Smearing bounds for a quantum plasma of two species

Point charges Z fill space on a rigid background of charge density −3/(4πr_s³), with Coulomb forces, in Hartree units. We bound the ground-state energy per particle, ε, at r_s = 0.03, 0.2, 3 and 6.

Species | Fixed share | Z | Mass | Statistics
A | 0.8 | 4 | 1 | Bose
B | 0.2 | 5 | 4 | Fermi, four flavours

Bounds are rounded outwards (lower ones down, upper ones up), and each species' trial energy is rounded up. Gaps come from the printed numbers.

Following Lieb and Narnhofer, smear each charge over a radius R, with a share Q(y) of it within yR. By Newton's theorem that lowers the repulsion, and with the self-energies Z²α/R added the electrostatic energy is positive. Here α = (1 + ∫₀¹Q²/y² dy)/2. The background costs ZβR²/(2r_s³) more, with β = ∫₀¹y² dQ. The best R = r_s∛(Zα/β) bounds the potential energy by −cZ^(5/3)/r_s, where c = (3/2)∛(α²β).

(a) The density ∝ (1 + 5y²)(1 − y²)/y² has Q = (3/4)y + y³ − (3/4)y⁵, so Q²/y² = 9/16 + (3/2)y² − (1/8)y⁴ − (3/2)y⁶ + (9/16)y⁸. Then 2α = 1 + 9/16 + 1/2 − 1/40 − 3/14 + 1/16 = 66/35, and β = 1/4 + 3/5 − 15/28 = 11/35. So ∛(α/β) = 1.442 and c ≤ 0.9807.

(b) The density ∝ (1 + 5y³)(1 − y³)/y has Q = (20/27)y² + (32/27)y⁵ − (25/27)y⁸, so Q²/y² = (400/729)y² + (1280/729)y⁵ + (8/243)y⁸ − (1600/729)y¹¹ + (625/729)y¹⁴. Then 2α = 1 + 400/2187 + 640/2187 + 8/2187 − 400/2187 + 125/2187 = 2960/2187, and β = 10/27 + 160/189 − 20/27 = 10/21. So ∛(α/β) = 1.124 and c ≤ 0.9029.

(c) The density ∝ y²(1 + 2y)(1 − y⁵) has Q = (66/83)y⁵ + (110/83)y⁶ − (33/83)y¹⁰ − (60/83)y¹¹, so Q²/y² = (4356/6889)y⁸ + (14520/6889)y⁹ + (12100/6889)y¹⁰ − (4356/6889)y¹³ − (15180/6889)y¹⁴ − (13200/6889)y¹⁵ + (1089/6889)y¹⁸ + (3960/6889)y¹⁹ + (3600/6889)y²⁰. Then 2α = 1 + 484/6889 + 1452/6889 + 1100/6889 − 2178/48223 − 1012/6889 − 825/6889 + 1089/130891 + 198/6889 + 1200/48223 = 1091079/916237, and β = 330/581 + 165/166 − 55/166 − 660/1079 = 4675/7553. So ∛(α/β) = 0.9872 and c ≤ 0.9048.

The uniform ball has α = β = 3/5 and c = 9/10, the best of these. Here ⟨Z^(5/3)⟩ = 0.8 × 10.079 + 0.2 × 14.620 = 10.987, which one radius for all would raise to ∛(⟨Z²⟩²⟨Z⟩) = ∛(17.8² × 4.2) = 10.999. Ideal Fermi seas bound the kinetic energy by (0.2 × 0.022862)/r_s² = 0.0045724/r_s². From above, fermions take the best of a Fermi sea, a polarized one and a polarized determinant of Gaussians on a bcc lattice while bosons take a Bogoliubov state or a bcc crystal of Gaussians. The species are either mixed but independent, or apart in neutral domains, and the table has each one's energy per particle.

r_s | 0.03 | 0.2 | 3 | 6
ε ≥, uniform balls of one radius | −324.9 | −49.39 | −3.300 | −1.650
ε ≥, (a) | −354.1 | −53.77 | −3.592 | −1.796
ε ≥, (b) | −325.6 | −49.49 | −3.307 | −1.654
ε ≥, (c) | −326.3 | −49.60 | −3.314 | −1.657
ε ≥, uniform balls with R ∝ ∛Z | −324.6 | −49.33 | −3.296 | −1.648
A mixed | −88.2 (Bogoliubov) | −15.46 (Bogoliubov) | −2.244 (crystal) | −1.196 (crystal)
B mixed | −113.6 (crystal) | −31.41 (crystal) | −2.548 (crystal) | −1.297 (crystal)
ε ≤, mixed | −93.2 | −18.65 | −2.304 | −1.216
A apart | −95.6 (Bogoliubov) | −16.86 (Bogoliubov) | −2.430 (crystal) | −1.300 (crystal)
B apart | −114.6 (polarized) | −46.74 (crystal) | −4.043 (crystal) | −2.068 (crystal)
ε ≤, apart | −99.4 | −22.83 | −2.752 | −1.453
best gap/(0.9⟨Z^(5/3)⟩/r_s) | 68% | 54% | 17% | 12%